Casimir inequalities for a spin-½ Heisenberg strip with three sites, one square and three pentagons per cell

Each cell n ∈ ℤ has spins aₙ, bₙ and cₙ of length ½ (ħ = 1), and

H = Σₙ [aₙ·bₙ + bₙ·aₙ₊₁ + aₙ·cₙ + cₙ·aₙ₊₂ + 2 cₙ·cₙ₊₁].

Bound the ground-state energy per cell, e, in exact rationals by adding angular momenta.

Bounds and percentage ranges are rounded outwards (lower ends down, upper ends up), but a fraction's decimal after ≈ is rounded to the nearest. The gap and percentages come from the printed bounds.

Averaged over n, let x = ⟨aₙ·bₙ + bₙ·aₙ₊₁⟩/2, y = ⟨aₙ·cₙ + cₙ·aₙ₊₂⟩/2 and z = ⟨cₙ·cₙ₊₁⟩, so that e = 2x + 2y + 2z. A block here is two groups of spins, with one coupling inside each and one between them. The pairs in a group of total length A add up to [A(A + 1) − Σs(s + 1)]/2, and groups of lengths A ≥ B have a scalar product in [−B(A + 1), AB]. A block's lowest level, averaged over its images under the lattice's symmetries, is a linear inequality on the means, and a linear program combines these.

Single bonds give x ≥ −3/4, y ≥ −3/4 and z ≥ −3/4, so e ≥ −3/2 − 3/2 − 3/2 = −9/2 = −4.5.

Blocks of three spins:
- b₁·(a₁ + a₂) ≥ −½×(1 + 1), so x ≥ −1/2 (the last optimum had −3/4).
- c₁·(a₁ + a₃) ≥ −½×(1 + 1), so y ≥ −1/2 (was −3/4).
- c₂·(c₁ + c₃) ≥ −½×(1 + 1), so z ≥ −1/2 (was −3/4).
Then e = 2x + 2y + 2z ≥ −1 − 1 − 1 = −3. An optimal point is x = −1/2, y = −1/2, z = −1/2.

Blocks of four spins:
- a₂·(b₁ + b₂ + c₂) ≥ −½×(3/2 + 1), so 2x + y ≥ −5/4 (was −3/2).
- c₂·(c₁ + a₂ + c₃) ≥ −½×(3/2 + 1), so y + 2z ≥ −5/4 (was −3/2).
Then e = (2x + y) + (y + 2z) ≥ −5/4 − 5/4 = −5/2 = −2.5. An optimal point is x = −5/12, y = −5/12, z = −5/12. Such blocks of five or six gain nothing in x, y and z alone.

Bring in the uncoupled p = ⟨bₙ·cₙ + cₙ·bₙ₊₁⟩/2, q = ⟨bₙ·bₙ₊₁⟩ and r = ⟨bₙ·cₙ₊₁ + cₙ·bₙ₊₂⟩/2, which must cancel in the end:
- With b₁ + b₂ + c₂ of length ½ or 3/2, 3 a₂·(b₁ + b₂ + c₂) + b₁·b₂ + b₁·c₂ + b₂·c₂ is at least −9/4 − 3/4 = −3 or −15/4 + 3/4 = −3, so 6x + 3y + p + q + r ≥ −3.
- c₂·(c₁ + a₂ + c₃ + a₄) ≥ −½×(2 + 1), so y + z ≥ −3/4 (was −5/6).
- With c₁ + c₂ of length 0 or 1, −2 b₁·(c₁ + c₂) + c₁·c₂ is at least 0 − 3/4 = −3/4 or −1 + 1/4 = −3/4, so z − 2p − 2r ≥ −3/4.
- b₁·b₂ ≤ ½×½, so q ≤ 1/4.
Then e = (1/3)(6x + 3y + p + q + r) + (1/6)(y + z) + (5/6)(y + 2z) + (1/6)(z − 2p − 2r) − (1/3)q ≥ −1 − 1/8 − 25/24 − 1/8 − 1/12 = −19/8 = −2.375. An optimal point is x = −7/16, y = −1/4, z = −1/2, p = 1/16, q = 1/4, r = 1/16.

Bring in the uncoupled t = ⟨cₙ·cₙ₊₂⟩, which must cancel in the end:
- With c₁ + b₂ + b₃ + c₃ of length 0, 1 or 2, 4 a₃·(c₁ + b₂ + b₃ + c₃) + c₁·b₂ + c₁·b₃ + c₁·c₃ + b₂·b₃ + b₂·c₃ + b₃·c₃ is at least 0 − 3/2 = −3/2, −4 − 1/2 = −9/2 or −6 + 3/2 = −9/2, so 8x + 8y + 2p + q + 2r + t ≥ −9/2.
- c₁·c₃ ≤ ½×½, so t ≤ 1/4.
Then e = (1/4)(8x + 8y + 2p + q + 2r + t) + (7/4)z + (1/4)(z − 2p − 2r) − (1/4)q − (1/4)t ≥ −9/8 − 7/8 − 3/16 − 1/16 − 1/16 = −37/16 = −2.3125. An optimal point is x = −13/32, y = −1/4, z = −1/2, p = 1/16, q = 1/4, r = 1/16, t = 1/4.

All two-group blocks of up to six among nine consecutive spins (ordered a₁, b₁, c₁, a₂, …), with 16 unknowns, give e ≥ −2.2529 from 14 inequalities, a separate certificate that is not printed. The uncoupled p, q, r and t were picked with hindsight, by trying subsets of the means in this program's certificate.

From above, take products of blocks in which two groups at full length are coupled to their least total spin. The projection theorem gives the moments, and a bond between blocks has their product. Periods of 1, 2 and 3 cells were searched.
- Single spins, repeated every two cells: point a₁, a₂, c₂ up and b₁, c₁, b₂ down. Then x = −1/4, y = (−2×1/4 + 2×1/4)/4 = 0 and z = −1/4, so e ≤ −1.
- Pairs, repeated every two cells: couple a₁ with b₁ to a singlet, so that ⟨a₁·b₁⟩ = −3/4; likewise c₁ with c₂; likewise a₂ with b₂. Then x = (−2×3/4 + 2×0)/4 = −3/8, y = 0 and z = (−3/4 + 0)/2 = −3/8, so e ≤ −3/2 = −1.5.
- Up to five spins, repeated every three cells: couple a₁ with b₁ to a singlet, so that ⟨a₁·b₁⟩ = −3/4; couple b₂ + b₃ (spin 1) with a₃ to total spin ½, pointing up, so that, for example, ⟨b₂·a₃⟩ = −1/2, ⟨bᶻ₂⟩ = 1/3 and ⟨aᶻ₃⟩ = −1/6; couple c₃ + c₅ (spin 1) with c₄ + a₅ (spin 1) to a singlet, so that, for example, ⟨c₃·c₄⟩ = −1/2. Then x = (−3/4 + 3×0 − 2×1/2)/6 = −7/24, y = (4×0 − 2×1/2)/6 = −1/6 and z = (−2×1/2 + 0)/3 = −1/3, so e ≤ −19/12 ≈ −1.5833.

Numerically, locally translation-invariant density matrices on 11 spins certify e ≥ −1.995 (1 s for the best cluster tried), and a matrix-product state of bond dimension 32 certifies e ≤ −1.905 (1 s). The gap between the rational bounds −2.2529 (from all two-group blocks) and −19/12 is 0.670, about 35% of |e| ≈ 1.905. By the numerical bounds, the rational lower bound's own error is 38 to 52% of that gap.

The matrix-product state has x = −0.3938, y = −0.1533, z = −0.4056, p = 0.0210, q = 0.1803, r = 0.0240 and t = 0.1756 (uncertified). Its excess over −37/16 is the sum of each inequality's slack times its multiplier:

inequality | slack | multiplier | product
8x + 8y + 2p + q + 2r + t ≥ −9/2 | 0.5691 | 1/4 | 0.1423
z ≥ −1/2 | 0.0944 | 7/4 | 0.1652
z − 2p − 2r ≥ −3/4 | 0.2544 | 1/4 | 0.0636
q ≤ 1/4 | 0.0697 | 1/4 | 0.0174
t ≤ 1/4 | 0.0744 | 1/4 | 0.0186

These products, from the rounded means, add up to 0.4071.